Ising model on the strained honeycomb lattice, with J₁, J₂, J₄ and Y

The infinite strained honeycomb lattice has sites (0,0), (0,2), repeated with periods (1,3) and (−1,3), with metric R² = 4x² + y². Each site has a spin σ = ±1, and H = Σ J σᵢσⱼ + Σ Y σᵢσⱼσₖσₗ, counting each pair once, with couplings labelled by symmetry class. Y acts on every image of the 4-site cluster (1,−1), (0,0), (2,0), (0,2) (2 per site).

class | R² | example | pairs per site
1 | 4 | (0,0) to (0,2) | 1/2
2 | 5 | (1,−1) to (0,0) | 1
4 | 16 | (0,0) to (2,0) | 1

Bound the ground-state energy per site, E₀, for (J₁, J₂, J₄, Y) = (−5, 1, 4, −2), (3, −2, 1, −1) and (5, 1, 1, −1).

With spatial averages C = ⟨σᵢσⱼ⟩ and U = ⟨σᵢσⱼσₖσₗ⟩, the energy per site is E = (1/2)J₁C₁ + J₂C₂ + J₄C₄ + 2YU. An inequality that holds in every state of a small cluster can be averaged over all the cluster's symmetry images. That makes it a linear constraint on these moments in any configuration, periodic or not. Below, a, b, c, … are the values on a cluster's sites, in order, and brackets give the classes of their pairs. Each step adds a constraint that the last optimum violates, and minimizes E again. The steps were picked from a wider search, with the final certificate known.

For (−5, 1, 4, −2), E = −(5/2)C₁ + C₂ + 4C₄ − 4U. Term by term, E ≥ −23/2 at the moments (C₁, C₂, C₄, U) = (1, −1, −1, 1).
On the triangle a (1,−1), b (0,0), c (2,0) [ab, ac in class 2; bc in 4], ⟨(a+b+c)²⟩ = 3 + 4C₂ + 2C₄ ≥ 1, as the sum is odd, so L₁ = 1 + 2C₂ + C₄ ≥ 0. It was −2 at the last optimum; now linear programming gives E ≥ −21/2 at (1, 0, −1, 1).
On the 4-site cluster a (1,−1), b (0,0), c (2,0), d (0,2), add these lines, whose means follow the arrows:
  −bd → −C₁
  ac → C₂
  −abcd → −U
Over 2⁴ states the least sum is −1, so L₂ = 1 − C₁ + C₂ − U ≥ 0. It was −1; now E ≥ −19/2 at (1, 1, −1, 1).
On the sites of L₁, (b+c−a)² ≥ 1 gives L₃ = 1 − 2C₂ + C₄ ≥ 0. It was −2; now E ≥ −8 at (0, 0, −1, 1).
On a (1,−1), b (0,0), c (2,0), d (0,2), e (2,2), add:
  de → C₄
  −(abcd + abce) → −2U
Over 2⁵ states the least sum is −1, so L₄ = 1 + C₄ − 2U ≥ 0. It was −2; now E ≥ −13/2 at (1, 0, −1, 0).
The certificate is E + 13/2 = (1/2)L₁ + 2L₄ + (5/2)(1 − C₁) + (3/2)(1 + C₄), in which no term is negative. From above, a search of periodic cells suggests σ = −1 only where 3x − y ≡ 0, 10 mod 12 (4-site cell). Per cell 0 of 2, 2 of 4 and 4 of 4 pairs are antiparallel, which matches the optimum, so E₀ = −13/2.
Relative to the ordering energy (a uniformly random configuration’s energy minus this one’s), 13/2, the gap went 77%, 62%, 46%, 23%, 0, and dropping one constraint reopens it to 23% (L₄). Dropping just L₁ costs nothing. For general couplings the multipliers are J₂/2 on L₁, −Y on L₄, −J₁/2 on (1 − C₁) and (2J₄ + 2Y − J₂)/2 on (1 + C₄). Varying Y alone, the proof holds for −7/2 ≤ Y ≤ 0.

For (3, −2, 1, −1), E = (3/2)C₁ − 2C₂ + C₄ − 2U. With L₁ to L₄, E ≥ −9/2 at (−1, 1, 1, 1).
On the sites of L₂, add:
  bd → C₁
  −ac → −C₂
  −abcd → −U
Over 2⁴ states the least sum is −1, so L₅ = 1 + C₁ − C₂ − U ≥ 0. It was −2; now E ≥ −5/2 at (−1, 0, −1, 0).
The certificate is E + 5/2 = (1/4)L₃ + (1/4)L₄ + (3/2)L₅ + (1/2)(1 + C₄). Take σ = −1 only where x + y ≡ 0 mod 4 (4-site cell). Per cell 2 of 2, 2 of 4 and 4 of 4 pairs are antiparallel, which matches the optimum, so E₀ = −5/2.
Relative to the ordering energy, 5/2, the gap went 80%, 0, and dropping one constraint reopens it to 20% (L₃), 20% (L₄) or 80% (L₅). The simpler choice of σ = +1 everywhere has moments (1, 1, 1, 1), so the certificate's nonzero term is 1 + C₄ = 2, and it lies (1/2)·2 = 1 above the lower bound.

For (5, 1, 1, −1), E = (5/2)C₁ + C₂ + C₄ − 2U. With L₁ to L₅, E ≥ −9/2 at (−1, −1, 1, 1).
The certificate is E + 9/2 = (1/2)L₁ + (1/2)L₄ + (5/2)(1 + C₁) + (1 − U). Take σ = −1 only where y ≡ 0 mod 3 (2-site cell). Per cell 1 of 1, 2 of 2 and 0 of 2 pairs are antiparallel, which matches the optimum, so E₀ = −9/2.
For general couplings the multipliers are J₂/2 on L₁, (2J₄ − J₂)/2 on L₄, J₁/2 on (1 + C₁) and J₂ − 2J₄ − 2Y on (1 − U). Varying Y alone, the proof holds for Y ≤ −1/2. Above −1/2 the structure is beaten by σ = −1 only where x + y ≡ 0 mod 4 (4-site cell), with moments (−1, 0, −1, 0).

The searches whose results were kept took 0.5 s.